Using the spin of an open shell in a 2-RDM bound: 9 electrons in 6 orbitals of the radical cation of formaldehyde oxide

CH₂O₂⁺, the radical cation of formaldehyde oxide (SMILES C=[O+][O-], with its heavy atoms numbered from the left). It lies in the xy plane. Bond lengths in Å: O2–O3 1.21. We keep 9 electrons in 6 localized ROHF/6-31G* orbitals of the doublet, and freeze the other 14. Filled in the mean field: 1 = σ(O2–O3), 2 = s(O3), 3 = sp(O2), 4 = pz(O3). Half filled: 5 = p(O3). Empty: 6 = σ*(O2–O3).

H = Σ h_pq E_pq + ½ Σ (pq|rs)(E_pq E_rs − δ_qr E_ps), where E_pq = a_p†a_q + b_p†b_q, and a and b annihilate up and down electrons. Our bounds are for this finite model, defined by these rounded integrals, with h_pq = h_qp, (pq|rs) = (qp|rs) = (rs|pq) and all others zero. Repulsion integrals under 10 were replaced by their mean field. All energies are in millihartree.
h11 = −6619, h22 = −6078, h33 = −5111, h44 = −5704, h55 = −5661, h66 = −5433, h12 = −413, h13 = −233, h15 = 38, h16 = 387, h23 = −19, h25 = 35, h26 = 262, h35 = 360, h36 = −179, h56 = −81
(11|11) = 918, (11|22) = 549, (11|33) = 642, (11|44) = 611, (11|55) = 614, (11|66) = 813, (22|22) = 862, (22|33) = 368, (22|44) = 756, (22|55) = 748, (22|66) = 641, (33|33) = 823, (33|44) = 402, (33|55) = 452, (33|66) = 596, (44|44) = 789, (44|55) = 702, (44|66) = 660, (55|55) = 771, (55|66) = 667, (66|66) = 808
(12|12) = 26, (13|13) = 48, (14|14) = 37, (15|15) = 26, (16|16) = 216, (23|23) = 10, (24|24) = 138, (25|25) = 136, (26|26) = 74, (35|35) = 76, (36|36) = 32, (45|45) = 37, (46|46) = 37, (56|56) = 40
(11|12) = 39, (11|13) = 20, (11|15) = −11, (11|16) = 46, (11|26) = −103, (11|36) = 31, (22|16) = −163, (22|26) = 60, (22|35) = −117, (22|36) = 20, (22|56) = 19, (33|13) = 45, (33|15) = −14, (33|16) = 142, (33|25) = −16, (33|26) = −69, (33|35) = 119, (33|36) = 21, (44|12) = 36, (44|16) = −154, (44|26) = −20, (44|35) = −99, (44|36) = 22, (44|56) = 17, (55|12) = 31, (55|16) = −136, (55|26) = −20, (55|35) = −103, (55|36) = 20, (55|56) = 19, (66|12) = 27, (66|13) = 15, (66|16) = −23, (66|26) = −65, (66|35) = −29, (66|36) = 26
(12|16) = −34, (12|26) = −35, (12|35) = −14, (13|15) = −12, (13|16) = 11, (13|25) = −25, (13|36) = 27, (13|56) = 24, (14|24) = 38, (14|46) = −31, (15|16) = −10, (15|23) = −10, (15|25) = 30, (15|36) = 11, (15|56) = −27, (16|26) = −16, (16|35) = 90, (16|56) = −13, (23|25) = −34, (24|46) = −32, (25|56) = −32, (34|45) = −11

How cheaply can we narrow the window on the energy E of the lowest doublet, and how much comes from its spin alone? The variational 2-RDM (two-electron reduced density matrix) lower bound, or bootstrap, is a semidefinite program. Its unknowns are the one- and two-body moments (expectation values), and it minimizes ⟨H⟩ under conditions that the true state meets. The moments that it finds, the minimizer, need not be those of any state. They can be taken real, and averaged over spin rotations and the changes of orbitals' signs that leave H unchanged. For an open shell, averaging over rotations makes the program smaller but the bound weaker. We start with the sum rules ⟨N⟩ = 9, ⟨E_pq N⟩ = 9⟨E_pq⟩ and ⟨S²⟩ = ¾, and with ⟨O†O⟩ ≥ 0 for every O that removes two electrons (the P condition), adds two (Q) or moves one (G). Our plan from the start is to take the state with Sz = S in place of the average over rotations. In the first step we compare that with some cheap conditions, and then we set a target for the gap. At each later step we try further conditions, going on to larger ones, up to a limit, if none gains much. We shortlist them by their results, and from that list keep the cheapest that meets the target, or else the cheapest that gains at least three quarters as much as the best.

For orbital 1, say, α1 = a1†a1, β1 = b1†b1, α1′ = 1 − α1, n1 = E11, m1 = 2 − n1, q1 = n1 − 1, S1 is its spin, and s1 and d1 project on single and double occupation. A configuration lists the number of electrons in each orbital. The upper bound comes from a trial state, here the lowest doublet eigenvector, at −31773.838. Its main configurations, with their weights rounded down, are 222210 98.2%, 022212 0.66%, 121221 0.39%, 221220 0.15%, 202212 0.09%, 112212 0.08%. Numbers are computed in floating point unless they are called proved. Proved bounds are rounded outwards. Unproved energies and gains can be off by 1 in their last digit, as we round them so that they add up. Working uses the printed numbers, an expectation value given without working uses the unrounded moments, and a 0 may be a small number rounded.

Step 1. P, Q and G give −31776.607, which leaves a gap of 2.769. We show a few of the moments, rounded, in units of 10⁻⁴. We mostly pick ones that differ a lot from the trial state's, or that a test below depends on.
moment | meaning | trial state | minimizer
d6 | σ*(O2–O3) doubly occupied | 96 | 122
q5 | excess electrons in p(O3) | 62 | 104
s5 | p(O3) singly occupied | 9937 | 9895
S1·S4 | spin correlation of σ(O2–O3) and pz(O3) | 0 | 5
S3·S6 | spin correlation of sp(O2) and σ*(O2–O3) | 6 | 9
E61 | an electron from σ(O2–O3) to σ*(O2–O3) | 10 | −1
E51E65 | electrons from σ(O2–O3) to p(O3) and from p(O3) to σ*(O2–O3) | 260 | 621
Against the trial state, the minimizer changes the terms of H that move no electrons by +2.98. Among the others, it saves most on moving an electron from σ(O2–O3) to σ*(O2–O3) (−1.82), then a pair from σ(O2–O3) to σ*(O2–O3) (−1.60), then a pair from s(O3) to σ*(O2–O3) (−0.92).

In this step we search separately for inequalities that involve the total spin, and reserve up to two numbered tests for them, even if other kinds of test promise more. To find the other numbered tests, we scan thousands of simple inequalities and equations at the minimizer, and pick a few that it breaks, favouring short ones with a large estimated gain.

(1) While pz(O3) holds one electron, the other orbitals have spin 0 or 1, to make ½ in all. Then S4·S = ½(S² + S4² − (S − S4)²) is ¾ or −¼. So S4·S ≤ ¾ s4.
⟨S4·S⟩ = ⟨¾ s4 + S1·S4 + S2·S4 + S3·S4 + S4·S5 + S4·S6⟩ = ¾(18) + 5 + 0 + 0 + 0 + 0 = 18.5
⟨¾ s4 − S4·S⟩ = ¾(18) − 18.5 = −5, which is impossible. The trial state gives 0.

Erdahl's T2 condition is ⟨O†O + OO†⟩ ≥ 0 for any sum O of products of a creator followed by two annihilators. The three-body terms cancel.
(2) This tests the amplitude for moving an electron from σ(O2–O3) to σ*(O2–O3) with the T2 operators u = b6†a1a6 and v = b5†a5a6, writing (u,v) for ⟨u†v + vu†⟩.
(u,u) = ⟨α1α6β6′ + α1′α6′β6⟩ = ⟨α6 − α1′α6 + α1′β6 − α6β6⟩ = 133 − 103 + 89 − 122 = −3, which is already impossible
(v,v) = ⟨α5β5′α6 + α5′β5α6′⟩ = ⟨β5 − α5β5 + α5α6 − β5α6⟩ = 5052 − 105 + 82 − 90 = 4939
(u,v) = ⟨−a5†b6†b5a1⟩ = −213
For O = 20u + v, (O,O) = 400(−3) + 4939 + 40(−213) = −4781, which is impossible. The trial state gives 5262. Mixing in 4781/10043 ≈ 48% of the trial state would repair it, so alone it can close at most that much of the gap.

(3) W = S1·S6 − S3·S6 vanishes unless σ*(O2–O3) has an unpaired electron. If only orbital 1 has one too, W ≥ −¾, and if only 3 has, W ≥ −¼. If both have, W is 0 in the quartet and ±½√3 in the doublets. So, rounding down, W ≥ −⅞ s6.
⟨⅞ s6 + S1·S6 − S3·S6⟩ = ⅞(23) + (−21) − 9 ≈ −9.9, which is impossible. The trial state gives 16.7.

T1 is like T2, but for products of three annihilators. T2′ extends T2 by letting each of its two squares add its own single annihilators, on any of the same orbitals, to O. Braces limit O to some orbitals. Three sets in braces give the orbitals for each of O's three factors. Doublet or quartet limits O to that spin.
A condition's cost is its number of Lagrange multipliers: one for an equation or inequality, and r(r + 1)/2 for each spin block with r rows, which makes 2034 for P, Q and G. Its least eigenvalue is that of its matrix at the current minimizer, in the moments' units, with a row for each distinct product of operators. Its gain is the rise in the bound when we add it and solve again.
Instead of averaging over rotations, we can take the member |ψ⟩ of the multiplet with Sz = S. Its up and down moments are then separate unknowns, the sum rules say that N↑ − 5, N↓ − 4 and S₊ = Σ a_p†b_p annihilate it, and each block has one change in Sz instead of one spin.
To search for good orbitals for a type of condition, we estimate the gains of many choices, solve with up to three of the most promising, and list the best. Other candidates may just take the orbitals of a numbered test. In all we solve with 13 conditions, and list 10.
condition | cost | least eigenvalue | gain
(1) alone | 1 | – | 0.057
(2) alone | 1 | – | 0.161
(1) for every choice of orbitals | 6 | – | 0.067
T2 on {5,6}†{6}{1,5} | 46 | −11 | 0.172
T2′ on {1,6} | 81 | −2.2 | 0.016
(3) for every choice of orbitals | 120 | – | 0.048
T1 on {5}{1,2,6}{1,2,3,5,6} | 192 | −20 | 0.313
T2 on {1,2,6}†{5}{1,2,6} | 216 | −32 | 0.967
quartet T2 on {1,2,5,6}†{1,3,5,6}{2,3,5,6} | 820 | −16 | 1.006
P, Q and G for Sz = S | 5772 | – | 2.448
Taking Sz = S gains most in this table, but we put a low cap on the others' cost. Adding all of T1 instead would gain 0.731 at a cost of 2695. As planned, we take Sz = S from now on, and the gap falls to 0.321. We set a target of 0.03.

Step 2. The unit is now 10⁻⁵.
moment | meaning | trial state | minimizer
s5 | p(O3) singly occupied | 99371 | 99292
q5n6 | excess electrons in p(O3) times electrons in σ*(O2–O3) | 440 | 580
α3 − β3 | spin density of sp(O2) | 555 | 599
α5 − β5 | spin density of p(O3) | 99203 | 99110
E61E53 | electrons from σ(O2–O3) to σ*(O2–O3) and from sp(O2) to p(O3) | −8605 | −8867

The negative eigenvalues of the whole T1 matrix, over spin orbitals, add up to −138 in those units, with most weight on products of the orbitals 166 (33%), 136 (15%), 366 (14%) and 156 (12%). Those of T2 add up to −2696, led by 6†16 (4%), 5†16 (4%), 1†16 (4%) and 2†16 (4%).

(4) This tests the amplitude for moving an electron from σ(O2–O3) to s(O3) with the T2 operators u = a5†b1b6, v = a5†b2b6 and w = a5†b3b6.
(u,u) = ⟨β1α5′β6 + β1′α5β6′⟩ = ⟨β6 + β1′α5 − β1′β6 − α5β6⟩ = 1138 + 933 − 929 − 1133 = 9
(v,v) = ⟨β2α5′β6 + β2′α5β6′⟩ = ⟨β6 + β2′α5 − β2′β6 − α5β6⟩ = 1138 + 177 − 171 − 1133 = 11
(w,w) = ⟨β3α5′β6 + β3′α5β6′⟩ = ⟨β6 + β3′α5 − β3′β6 − α5β6⟩ = 1138 + 651 − 233 − 1133 = 423
(u,v) = ⟨−b2†b1α5 + b2†b1β6⟩ = −283 + 246 = −37
(u,w) = ⟨−b3†b1α5 + b3†b1β6⟩ = −198 + 89 = −109
(v,w) = ⟨−b3†b2α5 + b3†b2β6⟩ = −(−78) + (−21) = 57
For O = 5u + 3v + w, (O,O) = 25(9) + 9(11) + 423 + 30(−37) + 10(−109) + 6(57) = −1111, which is impossible. The trial state gives 143.

(5) In a doublet, the spins of σ(O2–O3) and σ*(O2–O3) are correlated equally along every axis, since 3 S1z S6z − S1·S6 has spin 2, which can't couple ½ to ½.
⟨3 S1z S6z − S1·S6⟩ = ⟨−½ α1′α6 + ½ β1′α6 + ½ α1′β6 + a1†b6†b1a6 − ½ β1′β6⟩ = −½(990) + ½(810) + ½(728) + 174 − ½(929) = −16.5, which is impossible.

We can ask that a few orbitals have a positive reduced density matrix, with only the electron numbers and spins that the other orbitals can complete. Its higher moments are new unknowns, shared with any other condition on those orbitals. Spin-resolved P, Q and G count only the part of O|ψ⟩ whose spin equals its Sz = M ≥ 0. With O′ = [S₊, O] and O″ = [S₊, O′], its squared norm is ⟨O†O⟩ − ⟨O′†O′⟩/(2M + 2) + ⟨O″†O″⟩/(2(2M + 2)(2M + 3)). The quadrupole sum rules say that all two-body operators of spin 2 have zero expectation in a doublet.
We solve with 16 conditions, and list 11.
condition | cost | least eigenvalue | gain
(4) with any coefficients | 6 | −33 | 0.078
density matrix of {1,5,6} | 100 | – | 0.071
T2 on {5}†{6}{1,2,3} | 102 | −33 | 0.078
T2 on {4,5} | 116 | −2.8 | 0.000
quadrupole sum rules | 120 | – | 0.166
T2′ on {4,5} | 216 | −2.8 | 0.000
T1 on {1,2,4,6} | 620 | −9.3 | 0.004
T2′ on {1,5}†{6}{1,2,5} | 744 | −33 | 0.077
spin-resolved P | 786 | 8.5 | 0.000
spin-resolved Q | 786 | 0 | 0.000
spin-resolved G | 3294 | −42 | 0.133
We keep the quadrupole sum rules, and the gap falls to 0.155.

Step 3.
moment | meaning | trial state | minimizer
q5 | excess electrons in p(O3) | 619 | 656
s5 | p(O3) singly occupied | 99371 | 99332
α3 − β3 | spin density of sp(O2) | 555 | 583
α5 − β5 | spin density of p(O3) | 99203 | 99163
E61E53 | electrons from σ(O2–O3) to σ*(O2–O3) and from sp(O2) to p(O3) | −8605 | −8781

The negative eigenvalues of T1 add up to −24, led by 366 (26%), 136 (18%), 156 (17%) and 166 (16%). Those of T2 add up to −650, led by 1†45 (7%), 4†13 (6%), 3†45 (5%) and 6†16 (3%).

We solve with 23 conditions, and list 12. From a long list like this one we also drop some at random, but never the best of all.
condition | cost | least eigenvalue | gain
density matrix of {4,5,6} | 100 | – | 0.020
T2′ on {4}†{4}{1,3,4} | 188 | −0.32 | 0.000
T2′ on {4,6} | 216 | −0.05 | 0.000
density matrices of {1,2,4}, {1,3,4}, {1,4,6} and {4,5,6} | 400 | – | 0.021
T2 on {4}†{3,4}{1,4,5,6} | 562 | −0.38 | 0.000
spin-resolved Q | 786 | 0 | 0.000
spin-resolved P | 786 | 7.7 | 0.000
T2′ on {1,6}†{3,5}{2,3,6} | 1916 | −6.6 | 0.008
T1 on {1,2,3}{1,2,3,6}{2,3,5,6} | 2180 | −5.8 | 0.006
spin-resolved G | 3294 | −1.0 | 0.009
all of T1 | 8610 | −16 | 0.052
T2′ on {1,3,4}†{3,4}{1,2,4,5,6} | 10068 | −5.0 | 0.014
The last addition has cut the gain of spin-resolved G from 0.133 to 0.009. We keep all of T1, and the gap falls to 0.103.

Step 4.
moment | meaning | trial state | minimizer
q5 | excess electrons in p(O3) | 619 | 647
m4q5 | holes in pz(O3) times excess electrons in p(O3) | 4 | 29
α3 − β3 | spin density of sp(O2) | 555 | 569
α5 − β5 | spin density of p(O3) | 99203 | 99169
E61² | a pair from σ(O2–O3) to σ*(O2–O3) | −16162 | −16231
Against the trial state, the minimizer changes the terms of H that move no electrons by +0.294. Among the others, it saves most on moving a pair from σ(O2–O3) to σ*(O2–O3) (−0.151), then two electrons from σ(O2–O3) and sp(O2) to p(O3) and σ*(O2–O3) (−0.119), then a pair from s(O3) to σ*(O2–O3) (−0.053).

The negative eigenvalues of T2 add up to −343, led by 1†45 (7%), 1†16 (5%), 6†16 (4%) and 3†45 (4%).

We solve with 9 conditions, and list 7.
condition | cost | least eigenvalue | gain
density matrices of {1,2,4}, {1,3,4}, {1,4,6} and {4,5,6} | 400 | – | 0.020
spin-resolved Q | 786 | 0 | 0.000
spin-resolved P | 786 | 9.0 | 0.000
T2′ on {1,3,4} | 1896 | −0.17 | 0.000
spin-resolved G | 3294 | −0.67 | 0.005
T2 on {1,2,3,5,6}†{1,5}{1,3,6} | 7130 | −8.7 | 0.062
T2 on {1,3,5,6} | 8432 | −9.3 | 0.032
We keep T2 on {1,2,3,5,6}†{1,5}{1,3,6}, and the gap falls to 0.041.

Step 5.
moment | meaning | trial state | minimizer
m4 | holes in pz(O3) | 110 | 138
s5 | p(O3) singly occupied | 99371 | 99337
α4 − β4 | spin density of pz(O3) | 0 | 24
α5 − β5 | spin density of p(O3) | 99203 | 99167
E61² | a pair from σ(O2–O3) to σ*(O2–O3) | −16162 | −16187

The negative eigenvalues of T2 add up to −166, led by 1†36 (8%), 1†16 (7%), 6†16 (5%) and 1†13 (5%).

We solve with 7 conditions, and list 6.
condition | cost | least eigenvalue | gain
density matrices of {1,4,5}, {2,4,5}, {3,4,5} and {4,5,6} | 400 | – | 0.002
spin-resolved P | 786 | 9.2 | 0.000
spin-resolved Q | 786 | 0 | 0.000
T2 on {1,4,5} | 1422 | −0.10 | 0.000
spin-resolved G | 3294 | −0.51 | 0.001
T2 on {1,2,3,5,6}†{1,3,6}{1,2,3,5,6} | 24720 | −11 | 0.035
We keep T2 on {1,2,3,5,6}†{1,3,6}{1,2,3,5,6}, and the gap falls to 0.006.

That meets the target. All three spin-resolved conditions and the quadrupole sum rules, in place of our additions, would leave 0.146. Leaving out each addition in turn would lose 0.002, 0.007, 0.000 and 0.035. So all of T1, the costliest that the target can spare, could now be dropped, which would save 8610 and leave a gap of 0.013. For comparison, P, Q and G for Sz = S would leave 0.153 with all of T1 at a cost of 8610, or 0.000 with all of T2′ at a cost of 109632.

For the conditions that we kept, the Lagrange multipliers write H as a constant plus terms with nonnegative expectation values (a sum-of-squares certificate, too long to print). Rounding them and the trial state, checking in exact arithmetic and rounding the result outwards proves −31773.844 ≤ E ≤ −31773.837.
Evaluating the certificate in the trial state shows where the remaining gap is, rounded so as to add up: 0.002 in G and 0.004 in all of T1. The other conditions have under 0.001 each.